Entropy of ternary arrays with restricted plaquette sums

Each site of the infinite square lattice holds 0, 1 or 2, and every 2×2 block must sum to 3, 4 or 5. All such arrays have weight 1. Bound κ = lim Z^(1/N), where Z sums these weights on a rectangle of N sites with free boundaries. The entropy per site is ln κ.

Bounds are rounded outwards (lower ones down, upper ones up), and the gaps between them come from the printed numbers.

Let λₙ and μₙ be the growth factors of Z per row on an open strip and on a cylinder, with rows of n sites. Building Z column by column instead uses a matrix S that is symmetric, because the weights are mirror symmetric. Rayleigh's principle for S, with half of a strip as trial vector, gives κ^(n−m) ≥ λₙ/λₘ for odd m < n, and tr Sⁿ gives κⁿ ≤ μₙ for even n (Calkin–Wilf).

Each growth factor is the top eigenvalue of a transfer matrix T. Rows equivalent under spatial symmetry or exchanging 0 with 2 form one class, as do those joined by a slash, which continue alike. Entry (i, j) sums the weights of all rows of class j that can follow one of class i. Rows that are forbidden, or that nothing can follow, are left out.

Strip of 1, on 0, 1: T = [2 1; 2 1], so λ₁ = 3.
Strip of 2, on 00, 01, 02/11: T = [1 2 0; 1 2 3; 0 4 3] has the characteristic factor x³ − 6x² − 3x + 12, so λ₂ ≈ 6.1710. Closing it changes nothing, so μ₂ = λ₂.
Strip of 3, on 000, 001, 002, 010/101, 011/021, 012, 020/111: T = [1 2 0 2 0 0 0; 1 2 1 2 2 0 0; 0 1 1 2 2 1 0; 1 2 2 2 4 0 3; 0 1 1 2 6 1 3; 0 0 2 0 4 1 3; 0 0 0 4 8 2 3] maps (8, 15, 15, 33, 38, 27, 48) to (104, 195, 199, 430, 495, 353, 634), so 104/8 ≤ λ₃ ≤ 199/15. Numerically, λ₃ ≈ 13.085.
Cylinder of 3, on 000, 001, 002, 011, 012, 111: T = [1 3 0 0 0 0; 1 3 1 2 0 0; 0 1 1 2 2 0; 0 2 2 3 2 1; 0 0 2 2 3 1; 0 0 0 6 6 1] maps (4, 10, 11, 19, 16, 28) to (34, 83, 91, 159, 136, 238), so 91/11 ≤ μ₃ ≤ 238/28. Numerically, μ₃ ≈ 8.4038.
Cylinder of 4, on 0000, 0001, 0002, 0011, 0012, 0022, 0101, 0102/0111, 0112, 0121, 0202/1111: T = [1 4 0 0 0 0 2 0 0 0 0; 1 4 1 2 0 0 2 2 0 0 0; 0 1 1 2 2 0 2 2 0 1 0; 0 2 2 3 2 0 2 4 2 0 0; 0 0 1 1 4 1 0 4 2 1 0; 0 0 0 0 4 1 0 0 2 2 0; 1 4 4 4 0 0 2 8 0 0 3; 0 1 1 2 4 0 2 10 4 1 3; 0 0 0 2 4 1 0 8 6 2 3; 0 0 2 0 4 2 0 4 4 1 3; 0 0 0 0 0 0 4 16 8 4 3] maps (15, 33, 36, 60, 51, 28, 101, 131, 124, 86, 189) to (349, 767, 841, 1394, 1186, 652, 2348, 3054, 2883, 2005, 4403), so 1394/60 ≤ μ₄ ≤ 841/36. Numerically, μ₄ ≈ 23.287.

Each eigenvalue lies between a Rayleigh quotient and the largest ratio (Tv)ᵢ/vᵢ of a positive vector (Collatz–Wielandt), and what follows uses those enclosures unrounded, or the exact values. The table takes the best m, and gives the least gap so far in ln κ over the entropy, Δ ≈ 0.764 per site.
n | m | κ ≥ | κ ≤ | gap/Δ | time
2 | 1 | 2.0570 | 2.4842 | 25% | <0.01 s
3 | 1 | 2.0884 | – | 23% | <0.01 s
4 | 3 | 2.1371 | 2.1968 | 3.6% | <0.01 s
5 | 3 | 2.1401 | – | 3.4% | <0.01 s
6 | 5 | 2.1452 | 2.1587 | 0.82% | 0.01 s
7 | 5 | 2.1456 | – | 0.80% | <0.01 s
8 | 7 | 2.1462 | 2.1500 | 0.23% | 0.09 s
9 | 7 | 2.1463 | – | 0.23% | 0.1 s
10 | 9 | 2.1464 | 2.1476 | 0.073% | 0.9 s
11 | 9 | 2.1464 | – | 0.073% | 1 s
12 | 11 | 2.14646 | 2.14684 | 0.023% | 13 s

Parity matters here: μ₃^(1/3) = 2.033 is below κ. The trial vector may also weight the states 0, 1, 2 along each side of the strip: (3, 4, 3) lifts √(λ₃/λ₁) from 2.0884 to 2.1148, and (2, 5, 2) lifts √(λ₅/λ₃) from 2.14019 to 2.14606.

Altogether 0.76381 ≤ ln κ ≤ 0.76400. With activities exp(∓0.05) for state 1, μ₁₂ gives κ ≤ 2.09800 and κ ≤ 2.19843. By convexity, with κ ≥ 2.14646, its share ρ of the sites obeys 0.456 ≤ ρ ≤ 0.479.